12 repelling beads joined by 11 springs into a tree

Classical beads a to l move in a plane. Each of the springs ab, bc, bl, cd, cg, cj, ck, de, df, gh, gi has the energy r²/2, and each of the 66 pairs of beads adds −ln r, r being their distance. Springs can cross. Enclose the lowest energy E₀.

Bounds are rounded outwards (lower ones down, upper ones up), the best c down, and energies in other dimensions up. Unless stated otherwise, gaps come from the printed bounds.

For any w > 0, −ln r ≥ m(w) − wr²/2 with m = (1 + ln w)/2, and equality at w = 1/r². Giving each pair a weight w leaves Σ m(w) plus a quadratic form in the positions, with the matrix Ω = L − L(w), where L is the springs' graph Laplacian and L(w) that of the weights. So Ω ⪰ 0 proves E₀ ≥ Σ m(w).

Equal weights. The degrees are 1, 3, 5, 3, 1, 1, 3, 1, 1, 1, 1, 1, and det(λ − L) = λ(λ − 1)⁴(λ − 3)(λ² − 4λ + 1)²(λ² − 7λ + 4). Its lowest nonzero root, 0.2679, must cover the eigenvalue 12w of L(w), so w = 0.02232 (rounded down) and E₀ ≥ −92.48.

Paths. There are 11, 19, 24, 12 pairs at graph distances D = 1, 2, 3, 4. Try w = c/D². By Cauchy–Schwarz a pair's r² is at most D times the sum of r² along a shortest path, so it loads each spring there by c/D, shared equally among such paths. The loads, divided by c, are
bc cd cg: 1 + 6/2 + 12/3 + 8/4 = 10
cj ck: 1 + 4/2 + 6/3 = 5
ab bl de df gh gi: 1 + 2/2 + 4/3 + 4/4 = 4.3333
Loads up to 1 keep Ω ⪰ 0, so c ≈ 0.1000. The unrounded c gives m ≈ −0.6513, −1.3444, −1.7499, −2.0376 and E₀ ≥ −99.16. Testing Ω directly allows c = 0.1669, for −82.26.

Free weights. E is convex in the Gram matrix of the beads, so its minimum in 11 dimensions is easy to find, and its unrounded distances give the best w, here rounded down.
pairs | D | r | w | m | r in 2D
ab bl de df gh gi | 1 | 1.858 | 0.289 | −0.1207 | 1.85–1.87
bc cd cg | 1 | 3.666 | 0.0744 | −0.7991 | 3.71–3.77
cj ck | 1 | 1.575 | 0.402 | 0.0443 | 1.33
ac ce cf ch ci cl | 2 | 5.340 | 0.035 | −1.1762 | 5.39–5.46
al ef hi | 2 | 1.941 | 0.265 | −0.1640 | 1.87–1.88
bd bg dg | 2 | 6.339 | 0.0248 | −1.3485 | 6.08–6.63
bj bk dj dk gj gk | 2 | 4.014 | 0.062 | −0.8903 | 3.13–5.00
jk | 2 | 3.022 | 0.109 | −0.6082 | 2.51
ad ag be bf bh bi dh di dl eg fg gl | 3 | 7.811 | 0.0163 | −1.5583 | 7.06–8.50
aj ak ej ek fj fk hj hk ij ik jl kl | 3 | 5.591 | 0.0319 | −1.2226 | 4.54–6.72
ae af ah ai eh ei el fh fi fl hl il | 4 | 9.183 | 0.0118 | −1.7198 | 7.65–10.34
Ω has the diagonal 0.267, 2.109, 3.763, 2.109, 0.267, 0.267, 2.109, 0.267, 0.267, 0.112, 0.112, 0.267, and exact elimination finds only the positive pivots 0.267, 0.218, 0.583, 1.32, 0.003, 0.003, 0.268, 0.002, 0.001, 0.002, 0.0009. So E₀ ≥ −74.59. Weights of 14 digits (0.02 s) give −74.48, and with the best of 150 descents in 2D,
−74.48 ≤ E₀ ≤ −73.72.

Relative to the spring energy, which the virial theorem fixes at 33, the gap is 57% with equal weights, 77% with paths, 26% with the best c and 2.3% with free weights. The relaxed optimum spans 7 dimensions (numerically), with Σx² = 103, 103, 4.57, 1.88, 1.88, 1.88, 0.874 along its principal axes. The trial has Σx² = 121, 101. Of the gap, from unrounded values, 0.4% is the quadratic form Ω, and the tangents lose 99.6%, led by the rows of aj (36.4%), bj (32.9%) and ae (11.2%). The best energies found in 1D (−62.14) and in 3D (−74.44) obey the same bound.